H, 1.2 bohr off the centre of a cavity of radius 6, m = 1: a two-sided bound from Temple's inequality, and the terms that raise the lower bound

An electron moves at distance a from a nucleus A of charge 1, fixed on the z axis at z = −0.6. Its distance from the point B on that axis at z = 0.6 is b, and a hard wall confines it to b ≤ 6. E is the lowest level with angular momentum 1 about the z axis. In atomic units
  H = −∇²/2 + V, with V = −1/a.
The task is to bound E from both sides, without a basis set. Proved bounds are rounded outwards at each step, starting from unrounded values. The window and the final percentages come from the printed energies, and a number after “at most” is rounded up.

The configurations are |a − b| ≤ 1.2 ≤ a + b with b ≤ 6. Let c = (a² + b² − 1.44)/(2ab), the cosine of the angle between the directions to A and B. The lowest state is unique and has no nodes beyond those that its symmetry forces, so it is χ times a function of a and b, where χ = x + iy. As ∇²χ = 0, ∇²(χf) = χΔf, where Δf = ∇²f + 2∇χ·∇f/χ. Then
  |∇a|² = 1, |∇b|² = 1, ∇a·∇b = c, Δa = 4/a, Δb = 4/b.

Let E₁ be the next level among states of this form, or the start of their continuum if there is none. On these states (H − E)(H − E₁) ≥ 0, as no level lies between. For a trial state with mean ⟨H⟩ < E₁ and variance σ² = ⟨H²⟩ − ⟨H⟩², that gives
  ⟨H⟩ − σ²/(E₁ − ⟨H⟩) ≤ E ≤ ⟨H⟩ (Temple's inequality).
E₁ may be replaced by a proved lower bound that is still above ⟨H⟩, but not by a variational estimate, which is too high. So first bound E₁ from below.

Share the kinetic energy between K = −κ∇²/2 − 1/a and L = −η²∇²/2, with κ + η² = 1.
Take K first, without the wall. This is hydrogen-like, with levels −1/(2κn²), and among all states with this angular momentum about the axis there is one with n = 2 below those with n = 3. So its two lowest levels are at least K₀ = −1/(8κ) and K₁ = −1/(18κ).
Now take L. The kinetic energy's levels are η²j²/72, where for the two lowest of this symmetry j is the first zero of the Bessel function of order 3/2 (j² > 20.19) or 5/2 (j² > 33.21). So its two lowest levels are at least L₀ = 0.2804η² and L₁ = 0.4612η².
By Weyl's inequality, E₁ is at least K₁ + L₀ and at least K₀ + L₁. Scan η from 0 to 0.95 in steps of 0.05. Some of the results, including the best, are:
  η | K₁ + L₀ | K₀ + L₁
  0 | −0.056 | −0.125
  0.3 | −0.036 | −0.096
  0.6 | 0.014 | −0.030
  0.9 | −0.066 | −0.285
  0.75 | 0.030 | −0.027
The best is η = 0.75, which proves E₁ ≥ 0.030.

So use E₁ ≥ 0.03. Now take ψ = χwP exp(−S), where w = 36 − b² vanishes on the wall. For any function g,
  H(χg exp(−S)) = χ(Wg + ∇S·∇g − Δg/2) exp(−S), with W = V + ΔS/2 − |∇S|²/2.
The variance is the mean square of Hψ/ψ − ⟨H⟩, the deviation of the local energy. Each round shows how much of it lies in a few regions, but chooses its term by scanning a fixed list of 12 terms for P and 2 for S. A constant in a denominator is tried at two values, and the better is used. Terms are ranked by the lower bound that they give. The best term, one of the next four, the one with the lowest ⟨H⟩ and a few drawn at random are shortlisted and optimized more thoroughly, and the best of them is kept. A large variational calculation, which is no part of the proof, is done first to set the regions and the constants, to measure gains and to judge when to stop.
The tables below are only computed. Those of the shortlists use unrounded values, and leave out near-ties with the best. For each state that is kept, P is optimized again after S is rounded, and ⟨H⟩ and σ² are enclosed by quadrature with rigorous error bounds.

Start with S = 0.45a and P = 1.
Then ⟨H⟩ ≈ −0.048838 and σ² ≤ 1.77×10⁻⁴. Temple's correction is at most 1.77×10⁻⁴/0.0788 ≤ 0.00225, which proves −0.05109 ≤ E ≤ −0.04883.

Round 1. The variance in a few regions, which may overlap, is:
  region | probability | share of σ² | mean deviation there
  a < 1.6 | 7% | 37% | −0.018
  a > 4.6 | 8% | 25% | −0.013
  b > 4.6 | 8% | 31% | −0.020
With all the parameters optimized again for each shortlisted term:
  term | its coefficient | ⟨H⟩ | σ² | lower bound
  b²/(5 + a) in P | 0.090 | −0.0490577 | 2.05×10⁻⁵ | −0.049317
  b² in P | 0.0077 | −0.0490666 | 1.09×10⁻⁵ | −0.049204
  a² in S | −0.0056 | −0.0488957 | 6.34×10⁻⁵ | −0.049699
  a³b² in P | 0.0000078 | −0.0488836 | 1.16×10⁻⁴ | −0.05035
  a² in P | 0.0074 | −0.0488948 | 5.80×10⁻⁵ | −0.049630
  a in P | no gain (meaning under about 1% of what is left to gain)
Keep b² in P. Rounded, S = 0.49a and P = 1 + 0.0076b².
Then ⟨H⟩ ≈ −0.0490664 and σ² ≤ 1.10×10⁻⁵. Temple's correction is at most 1.10×10⁻⁵/0.0790 ≤ 1.40×10⁻⁴, which proves −0.049207 ≤ E ≤ −0.049066.

Round 2. The variance in a few regions, which may overlap, is:
  region | probability | share of σ² | mean deviation there
  a < 1.6 | 7% | 29% | 0.0012
  a > 4.6 | 8% | 21% | 0.0009
  b > 4.6 | 8% | 21% | 0.0017
With all the parameters optimized again for each shortlisted term:
  term | its coefficient | ⟨H⟩ | σ² | lower bound
  a² in S | 0.0022 | −0.04906481 | 6.74×10⁻⁶ | −0.0491500
  b² in S | 0.0033 | −0.04907297 | 4.66×10⁻⁶ | −0.0491319
  b²/(2 + a) in P | 0.018 | −0.04907342 | 2.60×10⁻⁶ | −0.0491064
  a in P | 0.040 | −0.04907007 | 3.96×10⁻⁶ | −0.0491201
  a³b² in P | −0.0000036 | −0.04907146 | 6.50×10⁻⁶ | −0.0491536
Keep b²/(2 + a) in P. Rounded, S = 0.494a and P = 1 + 0.0063b² + 0.018b²/(2 + a).
Then ⟨H⟩ ≈ −0.04907357 and σ² ≤ 2.62×10⁻⁶. Temple's correction is at most 2.62×10⁻⁶/0.0790 ≤ 3.32×10⁻⁵, which proves −0.0491068 ≤ E ≤ −0.0490735.
In one more round, the best term closes less than a fifth of the gap from the last table's best bound to the large calculation's E, so stop here.

The window is 3.3×10⁻⁵ wide. The large variational calculation gives E ≈ −0.0490792 and E₁ ≤ 0.18 (computed). So 83% of the window lies below E, and a better bound on E₁ could cut Temple's correction by at most 66%.